The Lipkin–Meshkov–Glick model with 10 fermions: bounds from sums of squares

Ten fermions occupy two 10-fold levels a distance 5 apart, in the multiplet of largest quasi-spin. They have the pair-scattering term −(S₊² + S₋²)/2. On the 11 states of S = 5, with [S_x, S_y] = iS_z,
H = −S_x² + S_y² + 5 S_z.
Bound the lowest eigenvalue E.

Bounds are rounded outwards (lower ones down, upper ones up). Gaps and percentages come from the printed numbers, unless stated otherwise.

A coherent state along the unit vector n has ⟨S_x²⟩ = 22.5 n_x² + 2.5, so ⟨H⟩ = −22.5 n_x² + 22.5 n_y² + 25 n_z. At n = (√0.6864, 0, −0.56), E ≤ −29.44. At the unrounded minimum the curvatures of ⟨H⟩/S are 6.222 and 18.00, so harmonic fluctuations would lower its −29.444 by (√18.00 − √6.222)²/4, to −30.208 (uncertified). With m the projection on the unrounded best n, the states m = 4 and 3 lie 12.1 and 22.1 above m = 5, and |⟨5|H|3⟩| ≈ 4.39. Mixing m ≥ 3 gives E ≤ −30.293, m ≥ 1 gives E ≤ −30.461 and m ≥ −3 gives E ≤ −30.685.

Berezin–Lieb. H is an integral over coherent-state projectors, which resolve the identity, of a function found by S_x → 6 n_x and S_x² → 6·6.5 n_x² − 3. So E is at least that function's minimum on the sphere. The function is −39 n_x² + 39 n_y² + 30 n_z. Adding 39 (n² − 1) and completing squares, E ≥ −39 − 15²/39 ≥ −44.77.

Real squares. Adding 1 times the Casimir S_x² + S_y² + S_z² = 30 gives H + 30 = 2 S_y² + S_z² + 5 S_z. Completing each square, E ≥ −30 − 2.5² ≥ −36.25. Equality would need the sharp values S_y = 0 and S_z = −2.5, against ΔS_x ΔS_y ≥ |⟨S_z⟩|/2 = 1.25.

Complex squares are positive too, and bring in the commutators:
A = 0.005 S_x − 0.1 iS_y, A†A = 0.000025 S_x² + 0.01 S_y² + 0.0005 S_z,
B = 1.005 S_z + 2.45, B†B = 1.010025 S_z² + 4.9245 S_z + 6.0025.
With 1.005 times the Casimir,
H + 30.15 = 0.005 S_x² + 2.005 S_y² + 1.005 S_z² + 5 S_z = A†A/0.005 + B†B/1.005 + r S_y² − 2.45²/1.005,
where r = 2.005 − 0.1²/0.005 ≈ 0.0050 > 0. So E ≥ −30.15 − 2.45²/1.005 ≥ −36.13.

Diagonalization gives E ≤ −31.11740, which is about 1.67 below the best coherent state's −29.444. Gaps are shares of that 1.67. The ground state's unrounded moments give ⟨A†A/0.005⟩ ≈ 1.2, ⟨B†B/1.005⟩ ≈ 3.8 and ⟨r S_y²⟩ ≈ 0.0036. The harmonic estimate is too high by 54%. The best sums of squares of polynomials of degree d in the spin give these bounds, beside the (uncertified) moments of their dual solutions. Each row has its own certificate, which isn't printed, so d = 1 can beat the rounded squares above.
d | operators | E ≥ | gap | ⟨S_x²⟩ | ⟨S_y²⟩ | ⟨S_z²⟩ | ⟨S_z⟩ | time
1 | 4 | −36.12230 | 300% | 24.00 | 0.06 | 5.94 | −2.44 | 20 ms
2 | 9 | −31.19226 | 4.5% | 15.29 | 0.72 | 13.99 | −3.32 | 50 ms
3 | 16 | −31.11815 | 0.045% | 14.94 | 0.72 | 14.35 | −3.38 | 0.1 s
4 | 25 | −31.11741 | 0.00060% | 14.93 | 0.71 | 14.35 | −3.38 | 0.3 s
exact | – | −31.11741 | – | 14.93 | 0.71 | 14.35 | −3.38 | –

For other spins, with the linear terms multiplied by S/5, the energy, that scale and each method's gap are below. The row S = 5 uses the figures above, and the others unrounded ones.
S | E ≤ | scale | Berezin–Lieb | real squares | d = 1 | d = 2
5/2 | −8.11 | 1.17 | 622% | 188% | 180% | 0.29%
5 | −31.11 | 1.67 | 818% | 307% | 300% | 4.5%
10 | −123.24 | 1.93 | 1411% | 610% | 603% | 23%
20 | −495.80 | 3.24 | 1648% | 747% | 742% | 16%